Bounds from concavity in the depleted Kondo model on the ladder with unequal legs at n = 1

Spin-½ electrons move on an infinite one-dimensional lattice with sites A, B, C and D in each cell. Each site i of kind A or D also has a localized spin ½, labelled i′. Each cell's bonds, with the far end's cell offset in brackets, are of four types:
  α (one leg): A–C, C–A(1), with t = 1
  β (the other leg): B–D, D–B(1), with t = 0.7
  γ (rungs): A–B, with t = 1
  δ (rungs): C–D, with t = 1
Each site has three bonds.

  H = −Σ_bonds t T_ij + Σ_sites J_K S_i·S_i′,

with T_ij = Σ_σ (c†_iσ c_jσ + h.c.) and S_i the spin at i. Here J_K = 2 on A and D; J_K = 0 on B and C. There is n = 1 electron per site, and e is the ground-state energy per site. Let x = 0.7 be the hopping on the β bonds. What do energy bounds at other values of x prove about w = ⟨∂H/∂x⟩ per site, in any ground state at x = 0.7?

Bounds on e and w are rounded outwards (lower ones down, upper ones up). Gaps come from the printed numbers.

Here w = −0.5⟨T_ij on β bonds⟩, averaged over equivalent terms. The ground state at x = 0.7 is a trial state at any other x, so e(x) ≤ e(0.7) + (x − 0.7)w. A lower bound at a larger x therefore limits w from below, and one at a smaller x from above.

Lower bounds come from Anderson's argument. In a symmetry-averaged state equivalent terms have equal means, so one cell of H has the same mean as any cluster operator h with the same total coefficient for each type of term. That mean is at least the lowest level of h over all particle numbers, or the sum of these if several clusters share h. The coefficients are optimized on the sites A0 B0 C0 (I) and B0 C0 D0 (II), and then on A0 B0 C0 D0 A1, there with T_ij and S_i·S_j allowed on further pairs, in 0.3 s a point. Sites are named by position, so B1 is site B of cell 1. Upper bounds are from matrix-product states of bond dimension up to 56. The gap between the two is given relative to the energy that the upper bound gains over uncorrelated sites, filled at random so as to minimize just the on-site terms.

At x = 0.7, with sites numbered from 1 as listed, the coefficients on three sites round to
  h on I = −2 T_13 − T_12 + 2 S_1·S_1′.
  h on II = −1.4 T_13 − T_23 + 2 S_3·S_3′.
With 0, 1, 2, … electrons the lowest levels are about 0.00, −3.11, −4.578, −4.578, −4.578, −3.11, 0.00 on I; 0.00, −2.63, −3.589, −3.589, −3.589, −2.63, 0.00 on II. The proved minima give e ≥ [−4.5782 − 3.5889]/4 ≥ −2.042.

At x = 1.4, the coefficients on three sites round to
  h on I = −2 T_13 − T_12 + 2 S_1·S_1′.
  h on II = −2.8 T_13 − T_23 + 2 S_3·S_3′.
The levels are about 0.00, −3.11, −4.578, −4.578, −4.578, −3.11, 0.00 on I; 0.00, −3.82, −6.022, −6.022, −6.022, −3.82, 0.00 on II. The proved minima give e ≥ [−4.5782 − 6.0216]/4 ≥ −2.650.

The table's other lower bounds, including all those on 5 sites, come from separate certificates that are not shown. Unless stated otherwise, what follows uses the better lower bound in each row.
x | lower bound, 3 sites | lower bound, 5 sites | upper bound | uncorrelated sites | gap
0 | −1.722 | −1.559 | – | – | –
0.175 | −1.746 | −1.558 | – | – | –
0.35 | −1.814 | −1.582 | −1.384 | −0.750 | 31%
0.525 | −1.916 | −1.644 | – | – | –
0.7 | −2.042 | −1.745 | −1.467 | −0.750 | 39%
1.05 | −2.333 | −2.023 | – | – | –
1.4 | −2.650 | −2.342 | −1.791 | −0.750 | 53%
2.1 | −3.316 | −3.016 | – | – | –
2.8 | −3.998 | −3.703 | – | – | –

The chords from x = 0.7 are:
  to 0: w ≤ (−1.467 + 1.559)/0.7 ≤ 0.132
  to 0.175: w ≤ (−1.467 + 1.558)/0.525 ≤ 0.174
  to 0.35: w ≤ (−1.467 + 1.582)/0.35 ≤ 0.329
  to 0.525: w ≤ (−1.467 + 1.644)/0.175 ≤ 1.012
  to 1.05: w ≥ (−2.023 + 1.467)/0.35 ≥ −1.589
  to 1.4: w ≥ (−2.342 + 1.467)/0.7 ≥ −1.250
  to 2.1: w ≥ (−3.016 + 1.467)/1.4 ≥ −1.107
  to 2.8: w ≥ (−3.703 + 1.467)/2.1 ≥ −1.065
So −1.065 ≤ w ≤ 0.132, from x = 2.8 and 0. The trial state has −0.345 (uncertified). With three sites the range is −1.206 to 0.365. The short chord to 1.05 is not the best, and over so small a step the gap 0.278 amounts to 0.79 in w.

At x = 0.35 the best chords go to 1.4 and 0: w ≥ (−2.342 + 1.384)/1.05 ≥ −0.913 and w ≤ (−1.384 + 1.559)/0.35 ≤ 0.500, against −0.117 in the trial state.
At x = 1.4 the best chords go to 2.8 and 0.35: w ≥ (−3.703 + 1.791)/1.4 ≥ −1.366 and w ≤ (−1.791 + 1.582)/1.05 ≤ −0.199, against −0.534 in the trial state.
These two ranges overlap, so they do not prove that w changes at all. Concavity also fills in the table: e(0.875) is at least the average of −1.745 and −2.023, so at least −1.884, and at most −1.467 + 0.175 × (0.132) ≤ −1.443.